Envelope bounds from Coulomb and oscillator tangents

(a) A particle in four dimensions has H = −∇² + V with V = r² + √r (ħ²/2m = 1). E(n, ℓ) is the level with n radial nodes and angular momentum ℓ. Enclose E(0, 1), E(0, 4) and E(1, 0).
(b) As in (a), with V = r² + 4√r.

Bounds are rounded outwards (lower ones down, upper ones up). Percentage gaps come from the rounded numbers as printed.

(a) Here V′ = 2r + 1/(2√r), and
  (r²V′)′ = 3√r/4 + 6r² ≥ 0
  (V′/r)′ = −3/(4r^(5/2)) ≤ 0
So V is convex in −1/r and concave in r². It lies above each tangent A − Z/r, with levels A − Z²/(2n + 2ℓ + 3)², and below each tangent B + ω²r², with levels B + ω(4n + 2ℓ + 4).

E(0, 1). The best Coulomb contact solves r³V′ = 25/2, near r = 1.53. At r = 25/16, Z = r²V′ = 17625/2048 and A = V + rV′ = 2355/256, so E ≥ 2355/256 − (3525/2048)² > 6.23. For the oscillator r³V′ = 18 near 1.69. At r = 16/9, ω² = V′/(2r) = 283/256 and B = V − rV′/2 = 1, so E ≤ 1 + 6√(283/256) = 1 + 3√283/8 < 7.31.

E(0, 4). The best Coulomb contact solves r³V′ = 121/2, near r = 2.31. At r = 9/4, Z = r²V′ = 783/32 and A = V + rV′ = 279/16, so E ≥ 279/16 − (783/352)² > 12.48. For the oscillator r³V′ = 72 near 2.41. At r = 361/144, ω² = V′/(2r) = 7291/6859 and B = V − rV′/2 = 19/16, so E ≤ 19/16 + 12√(7291/6859) < 13.56.

E(1, 0). The best Coulomb contact solves r³V′ = 25/2, near r = 1.53. At r = 25/16, Z = r²V′ = 17625/2048 and A = V + rV′ = 2355/256, so E ≥ 2355/256 − (3525/2048)² > 6.23. For the oscillator r³V′ = 32 near 1.96. At r = 16/9, ω² = V′/(2r) = 283/256 and B = V − rV′/2 = 1, so E ≤ 1 + 8√(283/256) = 1 + √283/2 < 9.42.

The bounds, and their gap as a share of the state's kinetic energy, are
level | lower | upper | numerical (uncertified) | kinetic energy (uncertified) | gap
E(0, 1) | 6.23 | 7.31 | 7.266 | 3.16 | 34%
E(0, 4) | 12.48 | 13.56 | 13.534 | 6.19 | 17%
E(1, 0) | 6.23 | 9.42 | 9.304 | 4.17 | 76%

(b) Here V′ = 2r + 2/√r, and
  (r²V′)′ = 3√r + 6r² ≥ 0
  (V′/r)′ = −3/r^(5/2) ≤ 0
So V is convex in −1/r and concave in r².

E(0, 1). The best Coulomb contact solves r³V′ = 25/2, near r = 1.41. At r = 36/25, Z = r²V′ = 147312/15625 and A = V + rV′ = 8388/625, so E ≥ 8388/625 − (147312/78125)² > 9.86. For the oscillator r³V′ = 18 near 1.56. At r = 25/16, ω² = V′/(2r) = 189/125 and B = V − rV′/2 = 15/4, so E ≤ 15/4 + 6√(189/125) = 15/4 + 18√105/25 < 11.13.

E(0, 4). The best Coulomb contact solves r³V′ = 121/2, near r = 2.19. At r = 9/4, Z = r²V′ = 945/32 and A = V + rV′ = 387/16, so E ≥ 387/16 − (945/352)² > 16.98. For the oscillator r³V′ = 72 near 2.30. At r = 9/4, ω² = V′/(2r) = 35/27 and B = V − rV′/2 = 9/2, so E ≤ 9/2 + 12√(35/27) = 9/2 + 4√105/3 < 18.17.

E(1, 0). The best Coulomb contact solves r³V′ = 25/2, near r = 1.41. At r = 36/25, Z = r²V′ = 147312/15625 and A = V + rV′ = 8388/625, so E ≥ 8388/625 − (147312/78125)² > 9.86. For the oscillator r³V′ = 32 near 1.84. At r = 16/9, ω² = V′/(2r) = 91/64 and B = V − rV′/2 = 4, so E ≤ 4 + 8√(91/64) = 4 + √91 < 13.54.

The bounds, and their gap as a share of the state's kinetic energy, are
level | lower | upper | numerical (uncertified) | kinetic energy (uncertified) | gap
E(0, 1) | 9.86 | 11.13 | 10.966 | 3.67 | 35%
E(0, 4) | 16.98 | 18.17 | 18.064 | 6.79 | 18%
E(1, 0) | 9.86 | 13.54 | 13.140 | 4.68 | 79%